Dicke model of 5 qubits with a diamagnetic term

N = 5 qubits with Pauli matrices X, Y, Z couple to an untruncated mode through q = a + a† and y = ΣXᵢ/√N. In units of a's quantum,
H = a†a + ΣZᵢ + 0.1q² + 0.4qy.
Enclose the ground energy E over all spin sectors, and ⟨q²⟩.

Bounds and percentage ranges are rounded outwards (lower ends down, upper ends up), and product states' energies are rounded up. Gaps and percentage errors come from the printed numbers.

With |A|² = A†A, a†a = |a − a†|²/4 + q²/4 − 1/2, so the commuting coordinates x = (q, y) have the potential xᵀKx/4, with K = [1.4, 0.8; 0.8, 0]. The qubits' splitting is Δ = 2. If their total spin were an oscillator (Holstein–Primakoff), the squared frequencies would be the eigenvalues of diag(1, 2)(K + diag(0, 2)), so z² − 5.4z + 4.32 = 0 and z ≈ 0.977, 4.42. The unrounded roots estimate E as (Σ√z − 3)/2 − 5 ≈ −4.954286. A product state with ⟨X⟩ = 0, and each mode in its best Gaussian state, gives E ≤ −4.90839. Ritz's method on 486 permutation-symmetric states about it gives E ≤ −4.95373, a gain of C ≈ 0.0453.

From below, subtract |A|²/4 for one operator A on each mode and each qubit, as if the ground state were a Gaussian in x.
For a: A = (a − a†) + 1.126q + 0.259y. Its commutator leaves (1.126 − 1)/2 = 0.063.
For a qubit: A = −icY + 1.424(X − y/√5) + (0.363q + 1.4y)/√5. Its own X has the weight 1.424 + (1.4 − 1.424)/5 = 1.4192, so c = 2/1.4192 ≈ 1.409245 makes the commutator supply Z. In the sum over the group, Σ(X − y/√N)² = N − y² and its cross terms cancel, so the group costs 5(c² + 1.424²)/4 ≤ 5.01719.
Let W's rows be the linear forms in x that end each A. What is left of K is
K + diag(0, 1.424²) − WᵀW = [0.000355, 0.000166; 0.000166, 0.000695].
That is positive semidefinite, with the nonzero pivots 3.6e-4, 6.2e-4, so E ≥ 0.063 − 5.01719 = −4.95419.

With more digits, and with parts of W left out:
restriction | lower bound | gap/C | time
no x in the mode's A (adiabatic) | −5.501 | 12 | 10 ms
W diagonal | −5.331 | 8.3 | 9 ms
no q in the qubits' A | −5.029 | 1.7 | 9 ms
no y in the mode's A | −4.980 | 0.58 | 9 ms
no restriction | −4.95394 | 0.0046 | 9 ms
The oscillator estimate is too low by 0.76% to 1.3% of C.

Re-optimized squares give H + 0.01q² ≥ −4.94458 and H − 0.01q² ≥ −4.96347. Subtracting E ≤ −4.95373 and dividing shows 0.915 ≤ ⟨q²⟩ ≤ 0.974 in the ground state, where a's vacuum has 1.

With one thing changed, and C taken afresh in each row:
change | product state's energy (⟨X⟩ = 0) | oscillator estimate | E | gap/C
mode–qubit couplings × 0.25 | −4.9083920 | −4.9110588 | [−4.9110581, −4.9110572] | 3.4e-4
× 0.5 | −4.9083920 | −4.9192051 | [−4.9191877, −4.9191777] | 9.3e-4
× 0.75 | −4.908392 | −4.933304 | [−4.933207, −4.933152] | 0.0022
× 1.5 | −4.9083 | −5.0253 | [−5.0225, −5.0207] | 0.016
× 2 | −4.908 | −5.198 | [−5.162, −5.147] | 0.063
each N × 4 | −19.908392 | −19.954286 | [−19.954198, −19.954143] | 0.0012
each N × 20 | −99.908392 | −99.954286 | [−99.954269, −99.954257] | 2.6e-4